Enclosing the natural occupation numbers of quinazoline

Quinazoline, C₈H₆N₂, has the SMILES c1ccc2ncncc2c1, whose order numbers its heavy atoms. It is held planar, with these (y, z) in Å: C1 (0.60, −2.14), C2 (−0.82, −2.10), C3 (−1.50, −0.90), C4 (−0.78, 0.32), N5 (−1.45, 1.51), C6 (−0.71, 2.60), N7 (0.65, 2.69), C8 (1.30, 1.54), C9 (0.65, 0.28), C10 (1.33, −0.97). Hydrogens lie on the outer bisectors, with C–H = 1.09 Å. Ĥ is the Coulomb Hamiltonian of 8 of its 10 valence π electrons (60 electrons in all are frozen) in 8 orbitals: π₂² π₃² π₄² π₅² of Hartree–Fock (RHF) in 6-31G, and the lowest 4 of the 5 virtual π combinations closest to the STO-3G space. Its rounded integrals define a finite-basis problem, not the continuum one. Energies are in mEh, with totals counted from E(RHF) = −415.163 Eh. The Fock levels are π₂ −494, π₃ −442 (28% on N5), π₄ −359, π₅ −327 (24% on C3), π₆ 127 (27% on C8), π₇ 174 (23% on C6), π₈ 255 and π₉ 333. Percentages are uncertified weights of orbitals on atoms and, below, of vectors in excitations i → a of the RHF determinant (only the largest are listed).

ψ is the lowest of 1764 ¹A′ states (in Cs), and n₁ ≥ … ≥ n₈ are the eigenvalues of its spin-summed one-electron density matrix. Given sharp floors L under its energy and β under the next level, bound them from the energies E and occupations of trial states φ: configuration interaction with at most a given number of unpaired electrons, the seniority. Bounds are rounded outwards. Widths are taken from the printed bounds; other table entries, intermediate steps and diagnostics use unrounded values.

As an exception, sums of occupations come from their rounded bounds. The margin (±) from Weyl's inequality is rounded up.

The second ¹A′ level (33% π₄ → π₆), rounded down, is β = 166. A verified Cholesky factorization of Ĥ − β plus a rank-one term proves that only ψ lies below it (this step needs the whole matrix, and is not timed below). A converged Temple bound gives L ≈ −79.110. By Eckart, the angle between φ and ψ has sin²θ ≤ (E − L)/(β − L). Half of any orbital's occupation is a probability, sin²α, and no measurement separates two states by more than their angle, so α moves by at most θ. By min–max this holds for each n_k.

Seniority 4 lies 1.1439 above L, so θ ≤ arcsin √(1.1439/245.110) ≈ 0.06837. Its n₅ = 0.0832 has α = 0.2054, so ψ's lies between 2 sin²(0.2054 − θ) and 2 sin²(0.2054 + θ), in [0.037, 0.147]. Its n₄ = 1.9194 has α = 1.3687, so ψ's lies between 2 sin²(1.3687 − θ) and 2 sin²(1.3687 + θ), in [1.857, 1.965]. Weyl's inequality with the trace distance gives only n₅ = 0.0832 ± 0.137, which does not even prove it positive. The last column divides by the uncertified true n₅ = 0.0867.
φ | dimension | ms to find φ | E − L | θ ≤ | true θ (uncertified) | n₄ of φ | of ψ | n₅ of φ | of ψ | width/n₅
RHF | 1 | <0.1 | 79.1 | 0.605 | 0.34 | 2 | [1.354, 2] | 0 | [0, 0.646] | 7.5
seniority 0 | 70 | 0.4 | 56.4 | 0.501 | 0.28 | 1.9834 | [1.377, 2] | 0.0185 | [0, 0.632] | 7.3
seniority 2 | 630 | 26 | 48.6 | 0.462 | 0.26 | 1.9692 | [1.388, 2] | 0.0326 | [0, 0.618] | 7.1
seniority 4 | 1470 | 280 | 1.14 | 0.0684 | 0.028 | 1.9194 | [1.857, 1.965] | 0.0832 | [0.037, 0.147] | 1.3
seniority 6 | 1750 | 450 | 0.441 | 0.0425 | 0.016 | 1.9170 | [1.879, 1.948] | 0.0856 | [0.054, 0.124] | 0.81

With seniority 6's θ ≤ 0.0425:
occupation | φ's natural orbital | in φ | α | in ψ
n₁ | 99% π₂ | 1.9700 | 1.4481 | [1.945, 1.988]
n₂ | 94% π₃ | 1.9532 | 1.4172 | [1.924, 1.976]
n₃ | 92% π₄ | 1.9381 | 1.3940 | [1.905, 1.965]
n₄ | 91% π₅ | 1.9170 | 1.3656 | [1.879, 1.948]
n₅ | 96% π₆ | 0.0856 | 0.2084 | [0.054, 0.124]
n₆ | 98% π₇ | 0.0623 | 0.1775 | [0.036, 0.096]
n₇ | 96% π₈ | 0.0452 | 0.1508 | [0.023, 0.074]
n₈ | 99% π₉ | 0.0286 | 0.1199 | [0.011, 0.053]

The weak occupations, from n₅ on, add up to [0.12, 0.35], while 8 less the others gives [0.12, 0.35]. Between 0.02 and 1.98, a common rule for choosing active orbitals, lie n₂ to n₇, and n₁ and n₈ remain undecided. Lowering L by 0.1 would widen n₅ to [0.051, 0.128], by 1 to [0.034, 0.159] and by 10 to [0, 0.321].